Twelve spin-polarized electrons on Haldane's sphere at 2l = 22 with gate-screened repulsion

N = 12 spin-polarized electrons share the 23 orbitals of one Landau level on a sphere, a finite shell with l = 11. That is one flux quantum above the value 2l = (5/3) N + 1 of Jain's ν = 3/5 state. With n_m the number of pairs of angular momentum 2l − m (m odd), and Haldane's pseudopotentials V_m as coefficients,
H = 0.3702 n₁ + 0.2046 n₃ + 0.1492 n₅ + 0.1205 n₇ + 0.103 n₉ + 0.0915 n₁₁ + 0.0835 n₁₃ + 0.078 n₁₅ + 0.0742 n₁₇ + 0.0718 n₁₉ + 0.0705 n₂₁.
These are the rounded values for 1/r − 1/√(r² + 100) (in units of e²/εℓ) in the n = 0 Landau level, with r the chord in magnetic lengths ℓ and radius √11. There is no neutralizing background. Bound the ground-state energy E.

Bounds are rounded outwards (lower ones down, upper ones up), and the certificate's constant down. Gaps come from the printed numbers.

The 11 numbers n_m ≥ 0 sum to 66. Spread evenly over the pair states they give 10.964, the mean energy of all 1,352,078 states. The occupations 10000111111100000011110 of the L_z orbitals give E ≤ 10.238. An unrestricted determinant (0.4 s) gives E ≤ 10.157. The best vector in 32,540 occupation states (5 s) gives E ≤ 9.918. Gaps to the best upper bound are given as shares of the 1.046 gained below that mean.

Minimizing ⟨H⟩ over mean n_m, under conditions that every state obeys, bounds E from below. The rank-k density multipole has the square G_k = 12 + 2 Σ R_k(m) n_m ≥ 0, where the 6j symbol in R_k(m) = 23(−1)^m{11 11 22−m; 11 11 k} makes it a polynomial in x = (22 − m)(23 − m)/264 − 1: R₁ = x, R₂ = (264 x² + x − 88)/175. The eleven holes form h_m = n_m − (1/23) w_m ≥ 0 pairs in a channel of w_m states, so n₁ ≥ 43/23, n₃ ≥ 39/23, n₅ ≥ 35/23 and so on.
With G₁ alone, the minimum 7.953 has n₇ = 66, where R₁ ≈ −0.091 and G₁ = 0. Dually, with rounded multipliers, every V_m ≥ 0.1277 + 0.0797 R₁, and Σ R_k n_m ≥ −6, so E ≥ 66·0.1277 − 6·0.0797 ≥ 7.950.
With G₁ and G₂ alone, the minimum 8.956 has n₃ = 242/37, n₅ ≈ 43.54 and n₂₁ = 605/38, where R₂ ≈ −0.209, −0.464, 0.977 and G₁ = G₂ = 0. Dually, again with rounded multipliers, every V_m ≥ 0.1541 + 0.1433 R₁ + 0.0599 R₂, so E ≥ 66·0.1541 − 6·0.2032 ≥ 8.951.
With G₁, …, G₃ alone, the minimum 9.398 has n₃ ≈ 26.83, n₅ ≈ 9.57, n₁₁ ≈ 1.28 and n₁₃ ≈ 28.32, where R₃ ≈ −0.455, −0.241, 0.443, 0.281 and G₁ = G₂ = G₃ = 0.
With G₁, …, G₄ alone, the minimum 9.520 has n₁ ≈ 0.884, n₃ ≈ 28.70, n₉ ≈ 10.16, n₁₁ ≈ 20.19 and n₂₁ ≈ 6.07, where R₄ ≈ −0.341, −0.220, 0.070, −0.283, 0.924 and G₁ = G₂ = G₃ = G₄ = 0.
Each row gives the bound, and the multipole that its minimum violates most, both from unrounded n_m.
conditions | E ≥ | gap | worst multipole | time
G_k, k ≤ 1 | 7.953 | 188% | G₂ = −53 | <1 ms
G_k, k ≤ 2 | 8.956 | 92% | G₃ = −45 | <1 ms
G_k, k ≤ 3 | 9.398 | 50% | G₄ = −20 | 1 ms
G_k, k ≤ 4 | 9.520 | 38% | G₁₁ = −18 | 1 ms
G_k, k ≤ 5 | 9.525 | 38% | G₁₁ = −11 | 2 ms
G_k, k ≤ 6 | 9.525 | 38% | G₁₁ = −11 | 2 ms
G_k, k ≤ 8 | 9.525 | 38% | G₁₁ = −11 | 2 ms
G_k, k ≤ 10 | 9.535 | 37% | G₁₁ = −17 | 3 ms
G_k, k ≤ 12 | 9.596 | 31% | G₁₃ = −3.6 | 4 ms
G_k, k ≤ 16 | 9.601 | 30% | all ≥ 0 | 7 ms
all G_k, holes | 9.602 | 30% | all ≥ 0 | 10 ms
Onsager's choice, subtracting the potential's own multipole expansion, gives 8.024 (gap 181%).

A rounded certificate for the full linear program subtracts
0.1 G₁ + 0.0638 G₂ + 0.0301 G₃ + 0.0088 G₄ + 0.002 G₉ + 0.0048 G₁₀ + 0.0084 G₁₁ + 0.0064 G₁₂ + 0.0012 G₁₃ + 0.0026 h₁₅
from H, leaving the constant −2.70431 and pair energies ≥ 0.18636. So E ≥ 66·0.18636 − 2.70431 ≥ 9.595. The best trial state's excess of 0.323 over that sits, by unrounded values, in G₃ (25%), G₂ (19%), G₄ (16%), G₁ (10%), G₁₁ (8%) and G₁₂ (7%), with the other 15% in smaller terms. The unrounded certificate, which isn't printed, proves the stronger 9.602.

For cubic O, O†O + OO† has no three-body part, so it constrains the n_m too. Its positivity for O = a†a†a† (T1: 29 blocks up to 4×4, 60 ms) gives 9.764 (gap 15%). Adding O = a†a†a (T2: 33 blocks up to 11×11, 0.2 s) gives 9.837 (gap 7.7%). In all, 9.837 ≤ E ≤ 9.918, with the lower bound from the run with T2, whose own certificate isn't printed.

The mean n_m for m ≤ 19 at each optimum, and the structure factor from all the unrounded n_m (uncertified):
m | x | spread evenly | linear program | + T1, T2 | best trial
1 | 0.75 | 11.22 | 2.28 | 4.85 | 5.46
3 | 0.44 | 10.17 | 22.82 | 16.50 | 15.55
5 | 0.16 | 9.13 | 6.50 | 9.21 | 8.98
7 | −0.09 | 8.09 | 1.74 | 5.88 | 6.62
9 | −0.31 | 7.04 | 9.31 | 6.97 | 7.47
11 | −0.50 | 6.00 | 8.39 | 7.30 | 7.24
13 | −0.66 | 4.96 | 8.78 | 5.97 | 5.42
15 | −0.79 | 3.91 | 0.65 | 4.14 | 3.67
17 | −0.89 | 2.87 | 1.95 | 2.71 | 2.65
19 | −0.95 | 1.83 | 1.21 | 1.71 | 1.96
G_k/12 for k = 1, …, 12, linear program: 0, 0, 0, 0, 1.13, 2.92, 0.96, 0.73, 0, 0, 0, 0.
+ T1, T2: 0.00, 0.07, 0.19, 0.34, 1.28, 1.52, 0.95, 0.61, 0.40, 0.27, 0.21, 0.25.
Best trial: 0.03, 0.08, 0.23, 0.50, 1.04, 1.46, 0.91, 0.61, 0.41, 0.29, 0.26, 0.30.

Adding ⟨H⟩ ≤ 9.919 (just above the upper bound) and extremizing each quantity proves that every ground state has 4.83 ≤ ⟨n₁⟩ ≤ 6.08, 13.04 ≤ ⟨n₃⟩ ≤ 17.22, 7.13 ≤ ⟨G₆⟩ ≤ 26.11 and G₁ ≤ 0.914. As L(L + 1) = 132 G₁, its angular momentum is L ≤ 10, out of a possible 66.